Kerr modes with frequency doubling on an infinite decorated chain of three sites per cell

The a are boson annihilation operators, with no limit on the numbers n = a†a. H is the sum of h over all shifts of the site numbers by multiples of 3. Enclose the ground-state energy per cell, e₀, for
  (a) h = −2a₁†a₁ − 4a₂†a₂ − 2a₃†a₃ + 2a₁†²a₁² + 2a₂†²a₂² + 2a₃†²a₃² − (4a₁ + 12a₂ + 2a₃ + a₂†²a₁ + a₃†²a₂ + a₄†²a₂ + a₄†²a₃ + 2a₆†²a₃ + h.c.)
  (b) h = a₁†a₁ + 4a₂†a₂ + 4a₃†a₃ + 3a₁†²a₁² + 3a₂†²a₂² + 3a₃†²a₃² − (12a₁ + 8a₂ + 8a₃ + a₂†²a₁ + 2a₃†²a₂ + 2a₄†²a₂ + 4a₄†²a₃ + 4a₆†²a₃ + h.c.)
  (c) h = a₁†a₁ + a₂†a₂ + 2a₃†a₃ + 3a₁†²a₁² + a₂†²a₂² + 3a₃†²a₃² − (3a₁ + 3a₂ + 8a₃ + 2a₂†²a₁ + 4a₃†²a₂ + 2a₄†²a₂ + 6a₄†²a₃ + 6a₆†²a₃ + h.c.)
  (d) h = −8a₁†a₁ − 4a₂†a₂ + a₃†a₃ + a₁†²a₁² + 3a₂†²a₂² + 2a₃†²a₃² − (8a₁ + 4a₂ + 2a₃ + 3a₂†²a₁ + 2a₃†²a₂ + a₄†²a₂ + 2a₄†²a₃ + 3a₆†²a₃ + h.c.)

Bounds are rounded outwards (lower ones down, upper ones up). Percentages come from the rounded numbers as printed.

(a) With |A|² = A†A, put each term that changes the n's into a square:
  (1/2)|2a₁ − a₂²|² = 2a₁†a₁ + (1/2)a₂†²a₂² − (a₂†²a₁ + h.c.)
  (1/3)|3a₂ − a₃²|² = 3a₂†a₂ + (1/3)a₃†²a₃² − (a₃†²a₂ + h.c.)
  (1/2)|2a₂ − a₄²|² = 2a₂†a₂ + (1/2)a₄†²a₄² − (a₄†²a₂ + h.c.)
  (1/12)|4a₃ − 3a₄²|² = (4/3)a₃†a₃ + (3/4)a₄†²a₄² − (a₄†²a₃ + h.c.)
  |2a₃ − a₆²|² = 4a₃†a₃ + a₆†²a₆² − (2a₆†²a₃ + h.c.)
  2|−2 + a₁|² = 8 + 2a₁†a₁ − (4a₁ + h.c.)
  6|−2 + a₂|² = 24 + 6a₂†a₂ − (12a₂ + h.c.)
  (2/3)|−3 + a₃|² = 6 + (2/3)a₃†a₃ − (2a₃ + h.c.)
Since a†²a² = n(n − 1), what is left, up to shifts, is −38 and a function of each whole number n:
  (3/4)n₁(n₁ − 1) − 6n₁ ≥ −15, at n₁ = 4
  (3/2)n₂(n₂ − 1) − 15n₂ ≥ −45, at n₂ = 5
  (2/3)n₃(n₃ − 1) − 8n₃ ≥ −28, at n₃ = 6
The squares are nonnegative, so adding all this gives e₀ ≥ −126.

For an upper bound, take coherent states with α = (2, 2, 2.5) in every cell, which replace each a and a† by its α. Then ⟨h⟩ = −2·4 − 4·4 − 2·6.25 + 2·16 + 2·16 + 2·39.0625 − 8·2 − 24·2 − 4·2.5 − 2·8 − 2·12.5 − 2·8 − 2·10 − 4·15.625 = −107.875.

Hence −126 ≤ e₀ ≤ −107.875, a gap of 17% of the trial energy's depth below the vacuum (at 0).

(b) Take
  (1/6)|3a₁ − 2a₂²|² = (3/2)a₁†a₁ + (2/3)a₂†²a₂² − (a₂†²a₁ + h.c.)
  (1/2)|4a₂ − a₃²|² = 8a₂†a₂ + (1/2)a₃†²a₃² − (2a₃†²a₂ + h.c.)
  (2/3)|3a₂ − a₄²|² = 6a₂†a₂ + (2/3)a₄†²a₄² − (2a₄†²a₂ + h.c.)
  2|2a₃ − a₄²|² = 8a₃†a₃ + 2a₄†²a₄² − (4a₄†²a₃ + h.c.)
  (4/3)|3a₃ − a₆²|² = 12a₃†a₃ + (4/3)a₆†²a₆² − (4a₆†²a₃ + h.c.)
  4|−3 + a₁|² = 36 + 4a₁†a₁ − (12a₁ + h.c.)
  4|−2 + a₂|² = 16 + 4a₂†a₂ − (8a₂ + h.c.)
  (8/3)|−3 + a₃|² = 24 + (8/3)a₃†a₃ − (8a₃ + h.c.)
What is left, up to shifts, is −76 and
  (1/3)n₁(n₁ − 1) − (9/2)n₁ ≥ −35/2, at n₁ = 7
  (7/3)n₂(n₂ − 1) − 14n₂ ≥ −28, at n₂ = 3
  (7/6)n₃(n₃ − 1) − (56/3)n₃ ≥ −84, at n₃ = 8
So e₀ ≥ −411/2 = −205.5.

For an upper bound, take coherent states with α = (2.5, 2, 3) in every cell. Then ⟨h⟩ = 6.25 + 4·4 + 4·9 + 3·39.0625 + 3·16 + 3·81 − 24·2.5 − 16·2 − 16·3 − 2·10 − 4·18 − 4·12.5 − 8·18.75 − 8·27 = −181.5625.

Hence −205.5 ≤ e₀ ≤ −181.5625, a gap of 13% of the trial energy's depth below the vacuum (at 0).

(c) Take
  (1/3)|6a₁ − a₂²|² = 12a₁†a₁ + (1/3)a₂†²a₂² − (2a₂†²a₁ + h.c.)
  (2/3)|6a₂ − a₃²|² = 24a₂†a₂ + (2/3)a₃†²a₃² − (4a₃†²a₂ + h.c.)
  (2/3)|3a₂ − a₄²|² = 6a₂†a₂ + (2/3)a₄†²a₄² − (2a₄†²a₂ + h.c.)
  2|3a₃ − a₄²|² = 18a₃†a₃ + 2a₄†²a₄² − (6a₄†²a₃ + h.c.)
  (3/2)|4a₃ − a₆²|² = 24a₃†a₃ + (3/2)a₆†²a₆² − (6a₆†²a₃ + h.c.)
  (3/4)|−4 + a₁|² = 12 + (3/4)a₁†a₁ − (3a₁ + h.c.)
  (3/5)|−5 + a₂|² = 15 + (3/5)a₂†a₂ − (3a₂ + h.c.)
  (8/5)|−5 + a₃|² = 40 + (8/5)a₃†a₃ − (8a₃ + h.c.)
What is left, up to shifts, is −67 and
  (1/3)n₁(n₁ − 1) − (47/4)n₁ ≥ −219/2, at n₁ = 18
  (2/3)n₂(n₂ − 1) − (148/5)n₂ ≥ −5152/15, at n₂ = 23
  (5/6)n₃(n₃ − 1) − (208/5)n₃ ≥ −540, at n₃ = 25
So e₀ ≥ −1059.9667.

For an upper bound, take coherent states with α = (4, 4.5, 5) in every cell. Then ⟨h⟩ = 16 + 20.25 + 2·25 + 3·256 + 410.0625 + 3·625 − 6·4 − 6·4.5 − 16·5 − 4·81 − 8·112.5 − 4·72 − 12·80 − 12·125 = −963.6875.

Hence −1059.9667 ≤ e₀ ≤ −963.6875, a gap of 10% of the trial energy's depth below the vacuum (at 0).

(d) Take
  (1/2)|3a₁ − 2a₂²|² = (9/2)a₁†a₁ + 2a₂†²a₂² − (3a₂†²a₁ + h.c.)
  (1/2)|4a₂ − a₃²|² = 8a₂†a₂ + (1/2)a₃†²a₃² − (2a₃†²a₂ + h.c.)
  (1/6)|6a₂ − a₄²|² = 6a₂†a₂ + (1/6)a₄†²a₄² − (a₄†²a₂ + h.c.)
  (1/2)|4a₃ − a₄²|² = 8a₃†a₃ + (1/2)a₄†²a₄² − (2a₄†²a₃ + h.c.)
  (3/4)|4a₃ − a₆²|² = 12a₃†a₃ + (3/4)a₆†²a₆² − (3a₆†²a₃ + h.c.)
  (8/5)|−5 + a₁|² = 40 + (8/5)a₁†a₁ − (8a₁ + h.c.)
  (4/3)|−3 + a₂|² = 12 + (4/3)a₂†a₂ − (4a₂ + h.c.)
  (1/2)|−4 + a₃|² = 8 + (1/2)a₃†a₃ − (2a₃ + h.c.)
What is left, up to shifts, is −60 and
  (1/3)n₁(n₁ − 1) − (141/10)n₁ ≥ −781/5, at n₁ = 22
  n₂(n₂ − 1) − (58/3)n₂ ≥ −310/3, at n₂ = 10
  (3/4)n₃(n₃ − 1) − (39/2)n₃ ≥ −273/2, at n₃ = 13
So e₀ ≥ −456.0334.

For an upper bound, take coherent states with α = (4.2, 2.8, 3.6) in every cell. Then ⟨h⟩ = −8·17.64 − 4·7.84 + 12.96 + 311.1696 + 3·61.4656 + 2·167.9616 − 16·4.2 − 8·2.8 − 4·3.6 − 6·32.928 − 4·36.288 − 2·49.392 − 4·63.504 − 6·46.656 = −407.4864.

Hence −456.0334 ≤ e₀ ≤ −407.4864, a gap of 12% of the trial energy's depth below the vacuum (at 0).